Ising model on the hcp lattice, with J₁, J₁′, J₃, J₄′ and h

The infinite hcp lattice consists of the integer points (x, y, z) with x − y ≡ 0 mod 3 for even z and x − y ≡ 1 mod 3 for odd z, with metric R² = x² + xy + y² + 2z². Each site has a spin σ = ±1, and H = Σ J σᵢσⱼ − Σ h σᵢ, counting each pair once, with couplings labelled by symmetry class.

class | R² | example | pairs per site
1 | 3 | (0,0,0) to (1,1,0), Δz = 0 | 3
1′ | 3 | (0,0,0) to (1,0,1), Δz = ±1 | 3
3 | 8 | (0,0,0) to (0,0,2) | 1
4′ | 9 | (0,0,0) to (3,0,0), Δz = 0 | 3

Bound the ground-state energy per site, E₀, for (J₁, J₁′, J₃, J₄′, h) = (2, 2, −1, 1, 19), (5, −5, −3, 1, 11), (5, −5, 2, 1, 11), (5, 1, 3, 2, 38) and (4, 1, 4, −1, 8).

With spatial averages M = ⟨σ⟩ and C = ⟨σᵢσⱼ⟩, the energy per site is E = 3J₁C₁ + 3J₁′C₁′ + J₃C₃ + 3J₄′C₄′ − hM. An inequality that holds in every state of a small cluster can be averaged over all the cluster's symmetry images. That makes it a linear constraint on these moments in any configuration, periodic or not. Below, a, b, c, … are the values on a cluster's sites, in order, and brackets give the classes of their pairs. Each step adds a constraint that the last optimum violates, and minimizes E again. The steps were picked from a wider search, with the final certificate known.

For (2, 2, −1, 1, 19), E = −19M + 6C₁ + 6C₁′ − C₃ + 3C₄′. Term by term, E ≥ −35 at the moments (M, C₁, C₁′, C₃, C₄′) = (1, −1, −1, 1, −1).
On the pair a (0,0,0), b (1,0,1) [in class 1′], L₁ = ⟨(1−a)(1−b)⟩ = 1 − 2M + C₁′ ≥ 0. It was −2 at the last optimum; now linear programming gives E ≥ −23 at (1, −1, 1, 1, −1).
On (0,0,0), (1,1,0) [in class 1], L₂ = ⟨(1−a)(1−b)⟩ = 1 − 2M + C₁ ≥ 0. It was −2; now E ≥ −16 at (0, −1, −1, 1, −1).
On the equilateral triangle a (0,0,0), b (3,0,0), c (0,3,0) [all pairs in class 4′], ⟨(a+b+c)²⟩ = 3 + 6C₄′ ≥ 1, as the sum is odd, so L₃ = 1 + 3C₄′ ≥ 0. It was −2; now E ≥ −14 at (0, −1, −1, 1, −1/3).
On (0,0,0), (1,1,0), (−1,2,0) [all pairs in class 1], (a+b+c)² ≥ 1 gives L₄ = 1 + 3C₁ ≥ 0. It was −2; now E ≥ −37/3 at (1/3, −1/3, −1/3, 1, −1/3).
On the regular tetrahedron a (2,−1,0), b (0,0,0), c (1,1,0), d (1,0,1) [ab, ac, bc in class 1; ad, bd, cd in 1′], ⟨(a+b+c+d−1)²⟩ = 5 − 8M + 6C₁ + 6C₁′ ≥ 1, so L₅ = 2 − 4M + 3C₁ + 3C₁′ ≥ 0. It was −4/3; now E ≥ −23/2 at (1/2, 0, 0, 1, −1/3).
On (0,0,0), (3,0,0) [in class 4′], L₆ = ⟨(1−a)(1−b)⟩ = 1 − 2M + C₄′ ≥ 0. It was −1/3; now E ≥ −21/2 at (1/2, 0, 0, 1, 0).
The certificate is E + 21/2 = (15/8)L₁ + (15/8)L₂ + (11/8)L₅ + 3L₆ + (1 − C₃), in which no term is negative. From above, a search of periodic cells suggests σ = −1 only at (0,0,0), (0,2,1), with periods (0,0,2), (2,2,0), (−2,4,0) (8-site cell, D0₁₉ order). Per cell 12 of 24, 12 of 24, 0 of 8 and 12 of 24 pairs are antiparallel, which matches the optimum, so E₀ = −21/2.
Relative to the ordering energy (a uniformly random configuration’s energy minus this one’s), 21/2, the gap went 233%, 119%, 52%, 33%, 17%, 9.5%, 0, and dropping one constraint reopens it to 24% (L₁), 24% (L₂), 17% (L₅) or 9.5% (L₆). For general couplings the multipliers are (6J₁′ + 3h − 18J₁ − 18J₄′)/8 on L₁, (6J₁ − 18J₁′ − 18J₄′ + 3h)/8 on L₂, (6J₁ + 6J₁′ + 6J₄′ − h)/8 on L₅, 3J₄′ on L₆ and −J₃ on (1 − C₃). Varying h alone, the proof holds for 14 ≤ h ≤ 30. Above 30 the structure is beaten by σ = +1 everywhere, with moments (1, 1, 1, 1, 1).

For (5, −5, −3, 1, 11), E = −11M + 15C₁ − 15C₁′ − 3C₃ + 3C₄′. With L₁ to L₆, E ≥ −83/3 at (1/3, −1/3, 1, 1, −1/3).
On (0,0,0), (1,1,0), (1,0,1) [ab in 1; ac, bc in 1′], (a+b−c)² ≥ 1 gives L₇ = 1 + C₁ − 2C₁′ ≥ 0. It was −4/3; now E ≥ −53/3 at (1/3, −1/3, 1/3, 1, −1/3).
On the sites of L₅, ⟨(a+b+c−d−1)²⟩ = 5 − 4M + 6C₁ − 6C₁′ ≥ 1, so L₈ = 2 − 2M + 3C₁ − 3C₁′ ≥ 0. It was −2/3; now E ≥ −43/3 at (1/3, −1/3, 1/9, 1, −1/3).
The certificate is E + 43/3 = (5/6)L₃ + (1/2)L₆ + 5L₈ + 3(1 − C₃). Take σ = −1 only where x − y ≡ 0, 1 mod 9 (6-site cell). Per cell 8 of 18, 4 of 18, 0 of 6 and 12 of 18 pairs are antiparallel, and the moments are (1/3, 1/9, 5/9, 1, −1/3), so E₀ = −43/3.
Relative to the ordering energy, 43/3, the gap went 93%, 23%, 0, and dropping one constraint reopens it to 12% (L₃), 4.7% (L₆) or 23% (L₈). The simpler choice of σ = −1 only where x + y + z ≡ 0 mod 2 (4-site cell) has moments (0, −1/3, 1/3, 1, −1/3), so the certificate's nonzero term is L₆ = 2/3, and it lies (1/2)·(2/3) = 1/3 above the lower bound.

For (5, −5, 2, 1, 11), E = −11M + 15C₁ − 15C₁′ + 2C₃ + 3C₄′. With L₁ to L₈, E ≥ −40/3 at (1/3, −1/3, 1/9, −1, −1/3).
On the rhombus a (2,−1,0), b (0,0,0), c (3,0,0), d (1,1,0) [ab, ac, ad, bd, cd in 1; bc in 4′], ⟨(a+b+c+d−1)²⟩ = 5 − 8M + 10C₁ + 2C₄′ ≥ 1, so L₉ = 2 − 4M + 5C₁ + C₄′ ≥ 0. It was −4/3, but (1/3, −1/15, 17/45, −1, −1/3) still reaches −40/3.
On the triangular bipyramid a (1,0,−1), b (2,−1,0), c (0,0,0), d (1,1,0), e (1,0,1) [bc, bd, cd in 1; ab, ac, ad, be, ce, de in 1′; ae in 3], ⟨(b+c+d−a−e)²⟩ = 5 + 6C₁ − 12C₁′ + 2C₃ ≥ 1, so L₁₀ = 2 + 3C₁ − 6C₁′ + C₃ ≥ 0. It was −22/15; now E ≥ −21/2 at (1/2, 0, 1/3, 0, 0).
The certificate is E + 21/2 = (3/8)L₂ + (15/8)L₆ + L₈ + (9/8)L₉ + 2L₁₀. Take σ = −1 only at (0,0,0), (1,0,1), with periods (1,1,2), (1,1,−2), (−2,4,0) (8-site cell). Per cell 12 of 24, 8 of 24, 4 of 8 and 12 of 24 pairs are antiparallel, which matches the optimum, so E₀ = −21/2.
Relative to the ordering energy, 21/2, the gap went 27%, 27%, 0, and dropping one constraint reopens it to 0.84% (L₂), 7.9% (L₆), 4.8% (L₈), 14% (L₉) or 27% (L₁₀). As C₁′ = 1/3 + (1/6)L₂ − (1/6)L₆ − (1/3)L₈ + (1/6)L₉, any configuration within ε of E₀ has 1/3 − (1/3)ε ≤ C₁′ ≤ 1/3 + (4/9)ε.

For (5, 1, 3, 2, 38), E = −38M + 15C₁ + 3C₁′ + 3C₃ + 6C₄′. With L₁ to L₁₀, E ≥ −22 at (1/2, 0, 0, −1, 0).
On (0,0,0), (0,0,2) [in class 3], L₁₁ = ⟨(1−a)(1−b)⟩ = 1 − 2M + C₃ ≥ 0. It was −1; now E ≥ −19 at (1/2, 0, 0, 0, 0).
On the sites of L₁₀, ⟨(a+b+c+d+e−2)²⟩ = 9 − 20M + 6C₁ + 12C₁′ + 2C₃ ≥ 1, so L₁₂ = 4 − 10M + 3C₁ + 6C₁′ + C₃ ≥ 0. It was −1; now E ≥ −37/2 at (1/2, 0, 1/6, 0, 0).
The certificate is E + 37/2 = (53/8)L₂ + (37/8)L₆ + (11/8)L₉ + (5/2)L₁₁ + (1/2)L₁₂. Take σ = −1 only at (0,0,0), (0,2,1), with periods (1,1,2), (1,1,−2), (−2,4,0) (8-site cell). Per cell 12 of 24, 10 of 24, 4 of 8 and 12 of 24 pairs are antiparallel, which matches the optimum, so E₀ = −37/2.
Relative to the ordering energy, 37/2, the gap went 19%, 2.7%, 0, and dropping one constraint reopens it to 6.8% (L₂), 11% (L₆), 9.9% (L₉), 6.8% (L₁₁) or 2.7% (L₁₂). For general couplings the multipliers are (5h − 6J₁ − 17J₁′ − 10J₃ − 30J₄′)/8 on L₂, (18J₄′ + h − 6J₁ − J₁′ − 2J₃)/8 on L₆, (6J₁ + J₁′ + 2J₃ + 6J₄′ − h)/8 on L₉, (2J₃ − J₁′)/2 on L₁₁ and J₁′/2 on L₁₂. Varying h alone, the proof holds for 137/5 ≤ h ≤ 49.

For (4, 1, 4, −1, 8), E = −8M + 12C₁ + 3C₁′ + 4C₃ − 3C₄′. With L₁ to L₁₂, E ≥ −12 at (0, −1/3, −1/3, −1, 1).
On (0,0,0), (1,0,1), (0,0,2) [ab, bc in 1′; ac in 3], (a+b+c)² ≥ 1 gives L₁₃ = 1 + 2C₁′ + C₃ ≥ 0. It was −2/3; now E ≥ −80/7 at (1/7, −1/3, −1/7, −5/7, 1).
On the tetrahedron a (1,0,−1), b (0,0,0), c (1,1,0), d (1,0,1) [bc in 1; ab, ac, bd, cd in 1′; ad in 3], ⟨(a+b+c+d−1)²⟩ = 5 − 8M + 2C₁ + 8C₁′ + 2C₃ ≥ 1, so L₁₄ = 2 − 4M + C₁ + 4C₁′ + C₃ ≥ 0. It was −4/21; now E ≥ −34/3 at (1/9, −1/3, −1/9, −7/9, 1).
On the sites of L₁₀, ⟨(a+b+c+d+e)²⟩ = 5 + 6C₁ + 12C₁′ + 2C₃ ≥ 1, so L₁₅ = 2 + 3C₁ + 6C₁′ + C₃ ≥ 0. It was −4/9; now E ≥ −56/5 at (1/5, −1/3, −1/15, −3/5, 1).
On a (0,0,0), b (1,1,0), c (−1,2,0), d (0,3,0), e (1,0,1), f (−1,1,1), g (0,2,1), add these lines, whose means follow the arrows:
  −(a + b + c + e + f + g) → −6M
  ab + ac + bc + ef + eg + fg → 6C₁
  3dg + ae + af + be + bg + cf + cg → 9C₁′
  −3ad → −3C₄′
  bf + ce − 2ag → 0, in a further class 2, with R² = 6
Over 2⁷ states the least sum is −6, so L₁₆ = 2 − 2M + 2C₁ + 3C₁′ − C₄′ ≥ 0. It was −4/15; now E ≥ −100/9 at (1/9, −1/3, −1/27, −7/9, 1).
The certificate is E + 100/9 = (31/9)L₄ + (11/3)L₁₁ + (1/3)L₁₅ + (1/3)L₁₆ + (8/3)(1 − C₄′). Take σ = −1 only where 3x + 3y − z ≡ 0, 1, 4, 5 mod 9 (18-site cell). Per cell 36 of 54, 28 of 54, 16 of 18 and 0 of 54 pairs are antiparallel, which matches the optimum, so E₀ = −100/9.
Relative to the ordering energy, 100/9, the gap went 8.0%, 2.9%, 2.0%, 0.80%, 0, and dropping one constraint reopens it to 6.2% (L₄), 11% (L₁₁), 0.80% (L₁₅) or 0.80% (L₁₆). The simpler choice of σ = −1 only where 4x + 3z ≡ 0, 1, 2, 3, 5, 10 mod 12 (12-site cell) has moments (0, −1/3, 0, −1, 1), so the certificate's nonzero term is L₁₆ = 1/3, and it lies (1/3)·(1/3) = 1/9 above the lower bound.

The searches whose results were kept took 1 s.